20 electrons in a three-dimensional parabolic dot

N = 20 electrons have H = Σ½(pᵢ² + rᵢ²) + ΣV(rᵢⱼ) on ℝ³, in oscillator units, with V = 4/r for each of 190 pair distances r. This is Hooke's atom with ω = 1/16 in atomic units. E is the ground-state energy.

Bounds are rounded outwards (lower ones down, upper ones up), and the constants in the tangent bound in the safe direction. Gaps come from the printed numbers.

Filling shells gives 2 × 1.5 + 6 × 2.5 + 12 × 3.5 = 60 for V = 0, of which 58.5 is internal. Keeping fractions x of the internal kinetic energy and y of the trap leaves 58.5√(xy).

Tangent: convexity in r² gives 1/r ≥ 3/(2 × 4.45) − r²/(2 × 4.45³). Over 190 pairs that uses 20 × 4/4.45³ ≤ 0.90785 of the trap, so E ≥ 1.5 + 58.5√0.09215 + 1140/4.45, at least 275.43.

Pairs: give them 0.8 of the kinetic energy and 0.98 of the trap, as 1.6p²/20 + 0.98r²/40 + 4/r each. Its levels are certified to be at least 1.4606 if even and 1.4693 if odd, and the Young diagram [2¹⁰] allows the most even pairs, (190 − 80)/2 = 55. So E ≥ 1.5 + 58.5√(0.2 × 0.02) + 55 × 1.4606 + 135 × 1.4693 ≥ 283.88. Giving them everything, as Hall and Post do, yields 284.20, which is better.

Onsager: centre a countercharge 20 on the centre of mass, ρ = 0, filling a ball of radius 4.45. Its potential is at least 30(1 − ρ²/59.4075)/4.45, and its self-energy is 240/4.45. Spreading each electron in a ball of radius 4.45/∛20 costs at most 0.9∛20/4.45. As field energy is positive, ΣV + 0.90784 × ½Σρᵢ² ≥ 4 × (80.899 − 10.980) up to rounding, so E ≥ 1.5 + 58.5√0.09216 + 279.676, at least 298.93.

From above, take the closed-shell determinant at internal frequency Ω. By relative quanta q, with 1/r in units of √(Ω/2π):
q | pairs | ⟨1/r⟩ | product
0 | 185/8 | 2 | 46.250
1 | 90 | 4/3 | 120.000
2 | 105/4 | 7/6 | 30.625
3 | 45 | 1 | 45.000
4 | 45/8 | 11/12 | 5.156
The sum is 247.031, so the energy is 1.5 + 29.25(Ω + 1/Ω) + 394.204√Ω, and Ω = 0.27 gives E ≤ 322.57.

Relative to the shift 322.57 − 60, the gaps are 18% for the tangent, 15% for pairs and 9.0% for Onsager, so 298.93 ≤ E ≤ 322.57.

For other N:
N | free | tangent point | tangent bound | radius | Onsager | Ω | upper
10 | 25 | 3.6 | 85.37 | 3.6 | 88.83 | 0.35 | 99.22
19 | 56.5 | 4.4 | 252.74 | 4.35 | 273.53 | 0.27 | 295.87
21 | 64.5 | 4.55 | 299.15 | 4.5 | 325.56 | 0.26 | 350.79
40 | 150 | 5.55 | 882.33 | 5.5 | 988.30 | 0.21 | 1041.58